Two-sided Dirac bounds for an inner electron in a screened Nd atom

In the continuum in three dimensions (ħ = c = 1, unit mass), the radial Dirac equations are G′ + κG/r = (1 + E − V)F and F′ − κF/r = (1 − E + V)G, with V = −0.438/(r(1 + 0.019r)²). This is a rounded one-electron model for Z = 60, with mc² taken as 511 keV. The less singular solution is taken at r = 0. Bound the lowest level above −1 for κ = −1 (1s1/2), κ = −2 (2p3/2) and κ = 1 (2p1/2). Errors are relative to the binding energy 1 − E.

Bounds are rounded outwards (lower ones down, upper ones up). Errors come from the printed numbers.

Eliminating F shows that Q = ∫[(G′ + κG/r)²/(1 + E − V) + (1 − E + V)G²] dr vanishes on an eigenfunction. Its denominator is positive for E > −1, as V ≤ 0. Completing the square with any guess y(r) for −F/G gives Q ≥ ∫(1 + y²)(L − E)G² dr, where L = V + (1 − y² + y′ − 2κy/r)/(1 + y²). So E ≥ inf L. Since Q falls as E rises, any G with Q < 0 at a trial energy under 1 puts a level below it (Talman's minimax). Averages are taken in G². From a simple start, and with coefficients from convex optimization, each step adds the term that does best and can be rounded and proved in interval arithmetic, with near ties going to the shorter formula. A few of the others, picked by rank, are compared with it, using unrounded and uncertified optima. The tables give L at a few radii, the lower bound's error, and the time to round and prove it. Errors are measured from the middle of a validated node count's interval.

Take κ = −1 (1s1/2). As V ≥ −0.438/r, E ≥ √(1 − 0.438²) ≥ 0.8989 (18%).
1. With y = 0.231, L = V + (0.946639 + 0.462/r)/1.053361 ≥ 0.8986, tightest at r = ∞.
2. Adding 1/(10 + r) removes 94% of the error. That gain would be 98% as large with e^(−0.1r) and 31% with r/√(0.25 + r²). With y = 0.2128 + 0.2/(10 + r), y′ + 2y/r = 0.4256/r + 0.2(20 + r)/(r(10 + r)²) and L ≥ 0.91332, tightest at r ≈ 1.7 and ∞.
3. Adding e^(−0.2r) removes 98% of the error. That gain would be about as large with r e^(−0.1r) and 40% with r e^(−2r). With y = 0.2116 + 0.322/(10 + r) − 0.01309e^(−0.2r), y′ + 2y/r = 0.4232/r + 0.322(20 + r)/(r(10 + r)²) + 0.002618(r − 10)e^(−0.2r)/r and L ≥ 0.914229, tightest at r ≈ 1.1 and 3.9.
4. Adding r/√(25 + r²) removes 68% of the error. That gain would be 37% as large with r e^(−r) and 5.1% with r/(0.1 + r). With y = 0.2136 + 0.329/(10 + r) − 0.015849e^(−0.2r) − 0.001972r/√(25 + r²), y′ + 2y/r = 0.4272/r + 0.329(20 + r)/(r(10 + r)²) + 0.0031698(r − 10)e^(−0.2r)/r − 0.001972(75 + 2r²)/(25 + r²)^(3/2) and L ≥ 0.9142406, tightest at r ≈ 1.8 and 4.8.
A node count gives 0.91424617 < E < 0.91424618.
step | L(0.4) | L(1.4) | L(2.8) | L(5.1) | L(9) | error | time
1 | 0.9166 | 0.9151 | 0.9143 | 0.9133 | 0.9119 | 18% | 20 ms
2 | 0.91841 | 0.91340 | 0.91370 | 0.91490 | 0.91624 | 1.1% | 0.1 s
3 | 0.914305 | 0.914232 | 0.914234 | 0.914239 | 0.914425 | 0.020% | 0.2 s
4 | 0.9142497 | 0.9142412 | 0.9142421 | 0.9142411 | 0.9143318 | 0.0065% | 0.5 s
G = r e^(−0.48r) has ⟨V⟩ ≈ −0.1949389 and ⟨0.48²/(1.91496 − V)⟩ ≈ 0.1098935, whose sum is below −0.08504, so E ≤ 0.91496 (0.83%). G = r^0.9 e^(−0.435r) has ⟨V⟩ ≈ −0.196432990 and ⟨(0.1/r + 0.435)²/(1.9142475 − V)⟩ ≈ 0.110680479, whose sum is below −0.0857525, so E ≤ 0.9142475 (0.0015%). The Schrödinger equation gives about 0.91926, rest mass included, which these bounds exclude even without the node count.

Take κ = −2 (2p3/2). As V ≥ −0.438/r, E ≥ √(1 − (0.438/2)²) ≥ 0.9757 (107%).
1. With y = 0.111, L = V + (0.987679 + 0.444/r)/1.012321 ≥ 0.9756, tightest at r = ∞.
2. Adding r/(50 + r) removes 99.9% of the error. That gain would be 99.6% as large with e^(−0.02r). With y = 0.11085 − 0.0415r/(50 + r), y′ + 4y/r = 0.4434/r − 0.083(125 + 2r)/(50 + r)² and L ≥ 0.988253, tightest at r ≈ 12.
3. Adding r e^(−0.05r) removes 98% of the error. That gain would be 99.8% as large with e^(−0.02r). With y = 0.110852 − 0.03927r/(50 + r) − 0.00006333r e^(−0.05r), y′ + 4y/r = 0.443408/r − 0.07854(125 + 2r)/(50 + r)² + 0.0000031665(r − 100)e^(−0.05r) and L ≥ 0.98826707, tightest at r ≈ 5.9 and 17.
A node count gives 0.988267420 < E < 0.988267421.
step | L(3) | L(6.6) | L(11) | L(18) | L(30) | error | time
1 | 0.9912 | 0.9897 | 0.9883 | 0.9865 | 0.9844 | 108% | 20 ms
2 | 0.988305 | 0.988269 | 0.988254 | 0.988268 | 0.988350 | 0.12% | 0.1 s
3 | 0.98826843 | 0.98826709 | 0.98826725 | 0.98826710 | 0.98827283 | 0.0030% | 0.2 s
G = r² e^(−0.21r) has ⟨V⟩ ≈ −0.03351804 and ⟨0.21²/(1.988298 − V)⟩ ≈ 0.02181537, whose sum is below −0.011702, so E ≤ 0.988298 (0.26%). G = r^1.88 e^(−0.196r) has ⟨V⟩ ≈ −0.033246250 and ⟨(0.12/r + 0.196)²/(1.9882718 − V)⟩ ≈ 0.021517957, whose sum is below −0.0117282, so E ≤ 0.9882718 (0.037%).

Take κ = 1 (2p1/2).
1. With y = −2.6 + 2.69r/(0.5 + r), y′ − 2y/r = 5.2/r − 5.38(1 + 4r)/(1 + 2r)² and L ≥ 0.9839, tightest at r ≈ 5.5 and ∞.
2. Adding 1/(20 + r) removes 93% of the error. That gain would be 98% as large with r/(50 + r). With y = −3.1 + 3.1809r/(0.5 + r) + 1.017/(20 + r), y′ − 2y/r = 6.2/r − 6.3618(1 + 4r)/(1 + 2r)² − 1.017(40 + 3r)/(r(20 + r)²) and L ≥ 0.98697, tightest at r ≈ 3.6, 11 and ∞.
3. Adding r/√(25 + r²) removes 64% of the error. That gain would be 73% as large with r e^(−2r). With y = −3.3 + 3.4246r/(0.5 + r) + 1.217/(20 + r) − 0.04407r/√(25 + r²), y′ − 2y/r = 6.6/r − 6.8492(1 + 4r)/(1 + 2r)² − 1.217(40 + 3r)/(r(20 + r)²) + 0.04407(25 + 2r²)/(25 + r²)^(3/2) and L ≥ 0.98711, tightest at r ≈ 2.0, 8.6 and ∞.
A node count gives 0.98718961 < E < 0.98718962.
step | L(2) | L(5.9) | L(10) | L(17) | L(30) | error | time
1 | 1.0148 | 0.9840 | 0.9860 | 0.9878 | 0.9883 | 26% | 0.1 s
2 | 0.98985 | 0.98707 | 0.98699 | 0.98706 | 0.98730 | 1.7% | 0.4 s
3 | 0.987110 | 0.987135 | 0.987114 | 0.987137 | 0.987253 | 0.62% | 0.6 s
G = r² e^(−0.22r) has ⟨V⟩ ≈ −0.0355655 and ⟨(3/r − 0.22)²/(1.98737 − V)⟩ ≈ 0.0229300, whose sum is below −0.01263, so E ≤ 0.98737 (1.4%). G = r^1.71 e^(−0.194r) has ⟨V⟩ ≈ −0.037066753 and ⟨(2.71/r − 0.194)²/(1.9871978 − V)⟩ ≈ 0.024264514, whose sum is below −0.0128022, so E ≤ 0.9871978 (0.064%).

Without the node counts, the best bounds above put E(−2) − E(−1) between 37.8240 and 37.8300 keV, and E(1) − E(−2) between −0.594 and −0.546 keV, which fixes the sign of this spin–orbit splitting.